Electrons at fillings 1/5, 2/5 and 4/5 of graphene's N = 1 Landau level, with Yukawa repulsion

Spin-polarized electrons on the infinite plane are confined to graphene's N = 1 Landau level, with ν particles per flux quantum. Lengths are in magnetic lengths ℓ, and energies in e²/ℓ. The pair potential is v(r) = exp(−0.15r)/r, with transform v̂(k) = 2π/√(k² + 0.0225). The level's form factor is F = 1 − (1/4)x, with x = k². We bound ε, the least interaction energy per particle less the uniform mean field, in this projected model.

Bounds are rounded outwards: lower ones and their terms down, and upper ones (the trial states' energies) up. Gaps and percentages come from the printed numbers.

The guiding centres Rⱼ have a structure factor s = ⟨|Σⱼ exp(ik·Rⱼ)|²⟩/N ≥ 0, averaged over angles and without the mean density's peak. Write x = k² and [f] = ∫s f exp(−x/2) dx. A particle has on average aₘ = 2ν − 2(−1)ᵐ + [Lₘ] ≥ 0 partners of relative angular momentum m, with Laguerre's Lₘ(x). The statistics make aₘ = 0 for even m. Pairs of holes can't be negative in number either, so aₘ ≥ 8 − 4/ν for odd m. With U = (1 − (1/4)x)² v̂/(4π), ε = ε₀ + [U]/2, where ε₀ = −½∫U exp(−x/2) dx = −0.364935, rounded down. Since s ≥ 0, any W ≤ U has [W] ≤ [U]. A certificate is a W whose moment the constraints bound from below. Interval arithmetic proves each inequality for all x > 0.

Those are the pair constraints. For three-fermion operators O, ⟨O†O + OO†⟩ ≥ 0 gives matrix conditions on the same unknowns. T2 is for a pair with odd m and a hole with angular momentum j about it, up to some m + j. Its diagonal is aₘ/4 + [ψ] ≥ 1, where ψ = 2(i!/(i + l)!) xˡ Lᵢ⁽ˡ⁾(x)² exp(−x/2), i = min(m, j) and l = |m − j|. T1 is for three particles, up to some total angular momentum, and starts with 3a₁ + a₃ ≥ 16 − 16/(3ν).

ν = 1/5.
W = 0.283L₀ + 0.134L₁ + 0.058L₂ + 0.014L₃ = 0.489 − 0.292x + 0.1x²/2 − 0.014x³/6 ≤ U

x | 0.5 | 1 | 1.8 | 4 | 7.6 | 10 | 15
U | 0.5296 | 0.2781 | 0.1120 | 0 | 0.1467 | 0.3554 | 0.9756
W | 0.3552 | 0.2447 | 0.1118 | −0.0283 | 0.1335 | 0.2357 | −0.5160

So [W] = 0.386 − 0.978ν + 0.134a₁ + 0.014a₃, and ε ≥ −0.36494 + 0.09520 = −0.26974.

ν = 2/5.
W = 0.2211L₀ + 0.0952L₁ + 0.0421L₂ + 0.0079L₃ = 0.3663 − 0.2031x + 0.0658x²/2 − 0.0079x³/6 ≤ U

x | 0.5 | 1 | 2 | 2.8 | 4 | 7.2 | 10 | 15
U | 0.5296 | 0.2781 | 0.0879 | 0.0268 | 0 | 0.1191 | 0.3554 | 0.9756
W | 0.2728 | 0.1948 | 0.0812 | 0.0267 | −0.0040 | 0.1181 | 0.3086 | 0.2786

So [W] ≥ 0.04822 + 0.0715a₁ + 0.0079(3a₁ + a₃ − 8/3), and ε ≥ −0.36494 + 0.02411 = −0.34083.

ν = 4/5. Use the first certificate again.

So [W] = 0.0476 + 0.134(a₁ − 3) + 0.014(a₃ − 3), and ε ≥ −0.364935 + 0.023800 = −0.341135.

Upper bounds come from Hartree–Fock states. Uniform occupation gives νε₀, and each density wave adds its direct energy less its exchange. Laughlin's 1/p state has aₘ = 0 for m < p, so its energy is at most the largest that the constraints then allow. Two crystals that converged poorly are left out.

State | ν = 1/5 | ν = 2/5 | ν = 4/5
uniform occupation | −0.0729 | −0.1459 | −0.29194
stripes | −0.2035 (period 4.9) | −0.2691 (period 4.1) | −0.32458 (period 4.9)
triangular Wigner crystal | −0.2418 | −0.2903 | −0.33415 (of holes)
Laughlin fluid | −0.0529 (1/5) | – | –
triangular crystal of 2-particle bubbles | – | −0.2638 | –
triangular crystal of 3-particle bubbles | – | −0.2293 | –
domains of Laughlin's 1/3 and 2/3 | – | −0.0127 | –

Optimized lower bounds follow, first from the pair constraints up to a given m, and last with one group of them left out.

Constraints | ν = 1/5 | ν = 2/5 | ν = 4/5 | Time
s ≥ 0 alone | −0.3650 | −0.3650 | −0.36494 | –
m ≤ 1 | −0.3296 | −0.3604 | −0.35609 | 0.04 s
m ≤ 3 | −0.2683 | −0.3468 | −0.34077 | 0.05 s
m ≤ 5 | −0.2595 | −0.3435 | −0.33857 | 0.05 s
m ≤ 7 | −0.2581 | −0.3435 | −0.33823 | 0.07 s
m ≤ 11 | −0.2581 | −0.3423 | −0.33822 | 0.08 s
m ≤ 15 | −0.2579 | −0.3423 | −0.33817 | 0.1 s
m ≤ 19 | −0.2577 | −0.3423 | −0.33813 | 0.2 s
pairs and T1 to 15 | −0.2577 | −0.3390 | −0.33813 | 0.2 s
pairs and T2 to 4 | −0.2577 | −0.3423 | −0.33813 | 0.1 s
pairs and T2 to 10 | −0.2573 | −0.3309 | −0.33802 | 0.5 s
pairs and T1 to 15 and T2 to 16 | −0.2560 | −0.3293 | −0.33770 | 1.2 s
m ≤ 19 without the statistics' zeros | −0.2579 | −0.3465 | −0.33816 | –
m ≤ 19 without aₘ ≥ 0 | −0.3579 | −0.3597 | −0.33813 | –
m ≤ 19 without hole pairs | – | – | −0.36317 | –

With gaps relative to the best trial state's gain over uniform occupation:
At ν = 1/5, −0.2560 ≤ ε ≤ −0.2418 (8.4%); T1 and T2 close 11% of the gap that pairs leave.
At ν = 2/5, −0.3293 ≤ ε ≤ −0.2903 (27%); T1 and T2 close 25% of the gap that pairs leave.
At ν = 4/5, −0.33770 ≤ ε ≤ −0.33415 (8.4%); T1 and T2 close 11% of the gap that pairs leave.

The first amplitudes at the relaxations' optima are uncertified, and 0 means under 0.0005.

m | 1 | 3 | 5 | 7
pseudopotential Vₘ | 0.369 | 0.180 | 0.118 | 0.0877
ν = 1/5: aₘ with pair constraints | 0 | 0 | 0 | 0.83
with T1 and T2 | 0 | 0 | 0.33 | 1.17
in the best trial state | 0.01 | 0.17 | 0.71 | 1.38
ν = 2/5: aₘ with pair constraints | 0 | 2.04 | 4.32 | 0.12
with T1 and T2 | 0.06 | 2.94 | 1.82 | 0.80
in the best trial state | 0.58 | 2.01 | 2.11 | 1.28
ν = 4/5: aₘ with pair constraints | 3.00 | 3.00 | 3.00 | 3.21
with T1 and T2 | 3.00 | 3.00 | 3.08 | 3.29
in the best trial state | 3.00 | 3.04 | 3.18 | 3.35